A particle in a polyiamond of 32 triangles

·· ▼A ▲B ·· ▲C ·· ·· ·· ··
▼D ▲E ▼F ▲G ▼H ▲I ▼J ▲K ··
▲L ▼M ▲N ▼O ▲P ▼Q ▲R ▼S ··
▼T ▲U ▼V ▲W ▼X ▲Y ▼Z ▲a ▼b
·· ▼c ▲d ▼e ▲f ·· ·· ·· ··

These equilateral triangles of side 1 are joined along their common edges. Bound the lowest eigenvalue λ₁ of the continuum −∇² with hard walls. How much must be known about the higher levels?

Bounds are rounded outwards (lower ones down, upper ones up), and the tabulated levels μ are rounded down and Ritz values up. Gaps come from the printed bounds.

The area is 8√3, so Faber–Krahn gives λ₁ ≥ 1.311. Along the three lattice directions, chord lengths ℓ are at most (5, 4, 4) in V, W and X; (4, 4, 4) in G, H, I, N, O, P and Q; (5, 4, 3) in U, Y and Z. Each chord costs at least π²/ℓ², |∇ψ|² is 2/3 of the three squared derivatives' sum, and no triangle, listed or not, has a smaller Σ1/ℓ² than the first, so λ₁ ≥ (2π²/3)(1/25 + 1/16 + 1/16) ≥ 1.085.

Crouzeix–Raviart functions are linear on each triangle and match only at edge midpoints. Their lowest level μ obeys μu = 16u − 4s, where s sums u over the other edges of an edge's two triangles. By Collatz–Wielandt, the largest s/u for any positive u on the 38 inner edges bounds μ from below:

edge | u | s | s/u ≤
AB | 10 | 36 | 3.600
BF | 36 | 10 + 51 + 67 = 128 | 3.556
CH | 35 | 68 + 57 = 125 | 3.572
DE | 29 | 51 + 54 = 105 | 3.621
EF | 51 | 36 + 29 + 54 + 67 = 186 | 3.648
EM | 54 | 29 + 51 + 41 + 75 = 196 | 3.630
FG | 67 | 36 + 51 + 68 + 89 = 244 | 3.642
GH | 68 | 35 + 67 + 89 + 57 = 248 | 3.648
GO | 89 | 67 + 68 + 94 + 96 = 325 | 3.652
HI | 57 | 35 + 68 + 38 + 66 = 207 | 3.632
IJ | 38 | 57 + 66 + 14 = 137 | 3.606
IQ | 66 | 57 + 38 + 84 + 61 = 240 | 3.637
JK | 14 | 38 + 13 = 51 | 3.643
KS | 13 | 14 + 32 = 46 | 3.539
LM | 41 | 54 + 20 + 75 = 149 | 3.635
LT | 20 | 41 + 30 = 71 | 3.550
MN | 75 | 54 + 41 + 94 + 83 = 272 | 3.627
NO | 94 | 89 + 75 + 83 + 96 = 343 | 3.649
NV | 83 | 75 + 94 + 60 + 74 = 303 | 3.651
OP | 96 | 89 + 94 + 84 + 83 = 350 | 3.646
PQ | 84 | 66 + 96 + 83 + 61 = 306 | 3.643
PX | 83 | 96 + 84 + 72 + 51 = 303 | 3.651
QR | 61 | 66 + 84 + 32 + 40 = 222 | 3.640
RS | 32 | 13 + 61 + 40 = 114 | 3.563
RZ | 40 | 61 + 32 + 31 + 22 = 146 | 3.650
TU | 30 | 20 + 60 + 29 = 109 | 3.634
UV | 60 | 83 + 30 + 29 + 74 = 216 | 3.600
Uc | 29 | 30 + 60 + 15 = 105 | 3.621
VW | 74 | 83 + 60 + 72 + 53 = 268 | 3.622
WX | 72 | 83 + 74 + 53 + 51 = 261 | 3.625
We | 53 | 74 + 72 + 25 + 22 = 193 | 3.642
XY | 51 | 83 + 72 + 31 = 186 | 3.648
YZ | 31 | 40 + 51 + 22 = 113 | 3.646
Za | 22 | 40 + 31 + 7 = 78 | 3.546
ab | 7 | 22 | 3.143
cd | 15 | 29 + 25 = 54 | 3.600
de | 25 | 53 + 15 + 22 = 90 | 3.600
ef | 22 | 53 + 25 = 78 | 3.546

So μ ≥ 16 − 4×325/89 = 124/89, from GO. Liu's bound 1/λ₁ ≤ 1/μ + (0.1893h)² allows for what such functions miss on triangles of side h. With h = 1 it gives λ₁ ≥ 1.327. From above, take a continuous piecewise linear ψ with these values on the lattice with h = 1/2, where dots lie on the wall:

     ·   ·   ·       ·
       ·   1   ·   ·   ·
 ·   ·   ·   3   ·   4   ·   ·   ·
   ·   3   8  10  11   9   6   3   ·
     ·   9  15  17  16  13   8   3   ·
   ·   8  15  19  20  17  12   6   ·
 ·   5  12  17  19  17  13   7   ·   ·   ·
   ·   7  13  15  13   9   6   3   0   ·
     ·   6   9   8   ·   ·   ·   ·   ·
       ·   4   4   2   ·
         ·   ·   ·   ·   ·

With Σψ² = 5339 and Σψψ′ = 14218 over neighbouring pairs, λ₁ ≤ 32(16017 − 14218)/(16017 + 14218) ≤ 1.905. On finer meshes, the same two methods give:

h | edges | μ | lower | upper | gap/upper | time
1/2 | 172 | 1.62538 | 1.602 | 1.893 | 15% | 10 ms
1/4 | 728 | 1.6927 | 1.686 | 1.795 | 6.1% | 20 ms
1/8 | 2992 | 1.7199 | 1.718 | 1.761 | 2.4% | 50 ms
1/16 | 12128 | 1.731 | 1.730 | 1.748 | 1.0% | 0.7 s (also bounding λ₂ to λ₅)

The finest mesh also proves λ₂ ≥ ρ = 3.63. For a normalized trial state u of energy Λ < ρ and a field σ with div σ = −Λu, let η² = ∫|σ − ∇u|². Lehmann–Goerisch gives 1/λ₁ ≤ 1/Λ + ρη²/(Λ²(ρ − Λ)).

degree | triangles | η² | lower | upper Λ | gap/upper | time
2 | 128 | 0.032 | 1.701 | 1.762 | 3.5% | 20 ms
4 | 128 | 0.0081 | 1.728 | 1.7441 | 0.92% | 30 ms
2 | 264, graded | 0.0043 | 1.7345 | 1.7428 | 0.48% | 20 ms
4 | 400, graded | 3.81×10⁻⁵ | 1.738990 | 1.739064 | 0.0043% | 70 ms

Keep degree 4 without grading, whose lowest Ritz values are 1.745, 3.644, 4.733 and 6.860. With n states, ρ must bound level n + 1 and exceed the n-th of these.

n | source of ρ | ρ | λ₁ ≥ | gap/1.745
1 | two equal discs (Krahn–Szegő) | 2.62 | 1.720 | 1.4%
1 | h = 1/2 | 3.39 | 1.727 | 1.0%
1 | h = 1/4 | 3.56 | 1.728 | 0.97%
1 | h = 1/16 | 3.63 | 1.728 | 0.97%
2 | h = 1/16 | 4.68 | 1.731 | 0.80%
4 | h = 1/16 | 7.18 | 1.733 | 0.69%